Bounds on the addition energy of a 12-site piece of the triangular lattice in the Hubbard model

The sites, with one orbital each, lie on a triangular grid:

   1   2
 3   4       5   6
       7   8   9
    10  11
      12

The 18 nearest-neighbour bonds are 1–2, 3–4, 5–6, 7–8–9, 10–11–12, 1–3, 1–4, 2–4, 4–7, 5–8, 5–9, 6–9, 7–10, 7–11, 8–11 and 10–12. The Hamiltonian is H = −t Σ hᵢⱼ + U Σ nᵢ↑nᵢ↓, where hᵢⱼ = Σσ (c†ᵢσ cⱼσ + h.c.) hops along a bond. Here t = −1 and U = 8, so energies are in units of |t|.

E(N) is the lowest energy of this finite lattice model with N electrons and any spin. We bound Δ = E(15) + E(13) − 2E(14).

Bounds are rounded outwards (lower ones down, upper ones up). Differences and percentages come from the printed numbers.

The one-electron levels are −2.1735, −1.8218, −1.4457, −1 (three times), −0.2074, 0, 0.5301, 2.2333, 2.5974 and 3.2876, so 14 free electrons close a shell below a gap of 0.2074. Site by site, the frontier orbitals are (0.26, 0.12, 0.12, −0.29, 0.05, −0.49, −0.43, 0.43, 0.05, −0.30, 0.24, 0.25) at −0.2074 and (0, 0.71, −0.71, 0, 0, 0, 0, 0, 0, 0, 0, 0) at 0.

energy | N = 13 | N = 14 | N = 15 | second difference
free electrons | −17.0894 | −17.2968 | −17.2968 | 0.2074
least interaction energy | 8 | 16 | 24 | 0
best determinant found (upper bounds) | 2.669 | 9.099 | 15.586 | 0.057
Lanczos vector (upper bounds) | 0.980 | 6.846 | 12.983 | 0.271

The Lanczos vectors have spins 1/2, 0 and 1/2. To prove Δ > 0, lower bounds on E(13) and E(15) must add up to more than 2×(6.846) = 13.692. For each N we minimize ⟨H⟩ over moments for which ⟨A†B⟩ is a positive semidefinite matrix and ⟨A†(Σnᵢ − N)⟩ = 0, averaging over the four permutations of the sites that preserve H, and verify the dual solution in interval arithmetic. For N = 13 and 15 every multiplet has a member with total Sᶻ = ½, so that is fixed too. Rung 0 draws A and B from 1, cᵢσ, nᵢ, nᵢ↑nᵢ↓, cᵢ↑cᵢ↓ and the spins Sᵢ, and each later rung adds a family, all together with adjoints, spin-rotated images and i ↔ j.

rung | added | most moments | seconds | E(13) ≥ | E(14) ≥ | E(15) ≥ | Δ ≥ | Δ ≤
0 | – | 635 | 0.7 | −8.814 | −1.141 | 6.703 | −15.803 | 16.245
1 | nᵢ↓cᵢ↑ on the 12 sites | 913 | 1 | −1.272 | 4.864 | 11.578 | −3.386 | 4.235
2 | Sᶻᵢcⱼ↑ + S⁻ᵢcⱼ↓ on the 18 bonds | 2508 | 16 | 0.118 | 6.007 | 12.470 | −1.104 | 1.949
3 | Sᵢ×Sⱼ on the 18 bonds | 2774 | 19 | 0.147 | 6.031 | 12.475 | −1.070 | 1.901

No rung decides the sign of Δ, which the trial states put at 0.271. The last brackets on the three energies are 0.833, 0.815 and 0.508 wide, which makes that on Δ 2.971 wide, or 1096% of the trial states' |Δ|.

Rung 3 gives these bounds when it is told less about the sector.

rung 3 with | E(13) ≥ | E(14) ≥ | E(15) ≥ | Δ ≥ | Δ ≤
no condition on Sᶻ | 0.115 | 6.031 | 12.442 | −1.135 | 1.901
only ⟨Σnᵢ⟩ = N | 0.115 | 6.031 | 12.442 | −1.135 | 1.901

These are some of the last rung's uncertified moments, with the symmetry-averaged trial states' in brackets.

moment | N = 13 | N = 14 | N = 15
⟨n₁⟩ | 1.082 (1.006) | 1.177 (1.114) | 1.293 (1.303)
⟨n₂⟩ | 1.045 (1.026) | 1.081 (1.078) | 1.145 (1.154)
⟨n₄⟩ | 1.113 (1.040) | 1.206 (1.177) | 1.305 (1.325)
⟨n₅⟩ | 1.091 (1.126) | 1.246 (1.251) | 1.340 (1.329)
⟨n₆⟩ | 1.030 (1.012) | 1.111 (1.133) | 1.212 (1.238)
⟨n₇⟩ | 1.115 (1.142) | 1.159 (1.188) | 1.227 (1.216)
⟨n₈⟩ | 1.120 (1.184) | 1.168 (1.199) | 1.222 (1.215)
Σ⟨nᵢ↑nᵢ↓⟩ | 1.419 (1.412) | 2.359 (2.376) | 3.293 (3.325)

Around other electron numbers, rung 2 gives:

N | E(N) ≥ | E(N) ≤ | Δ ≥ | trial Δ | Δ ≤
10 | −8.917 | −7.933 | – | – | –
11 | −7.450 | −6.468 | −1.084 | 0.531 | 2.495
12 | −5.103 | −4.472 | 1.612 | 3.456 | 4.718
13 | 0.118 | 0.980 | −1.056 | 0.414 | 2.138
14 | 6.007 | 6.846 | −1.104 | 0.271 | 1.949
15 | 12.470 | 12.983 | −0.497 | 0.924 | 1.950
16 | 19.462 | 20.044 | −0.643 | 0.207 | 1.371
17 | 26.975 | 27.312 | −0.361 | 0.386 | 1.060
18 | 34.801 | 34.966 | – | – | –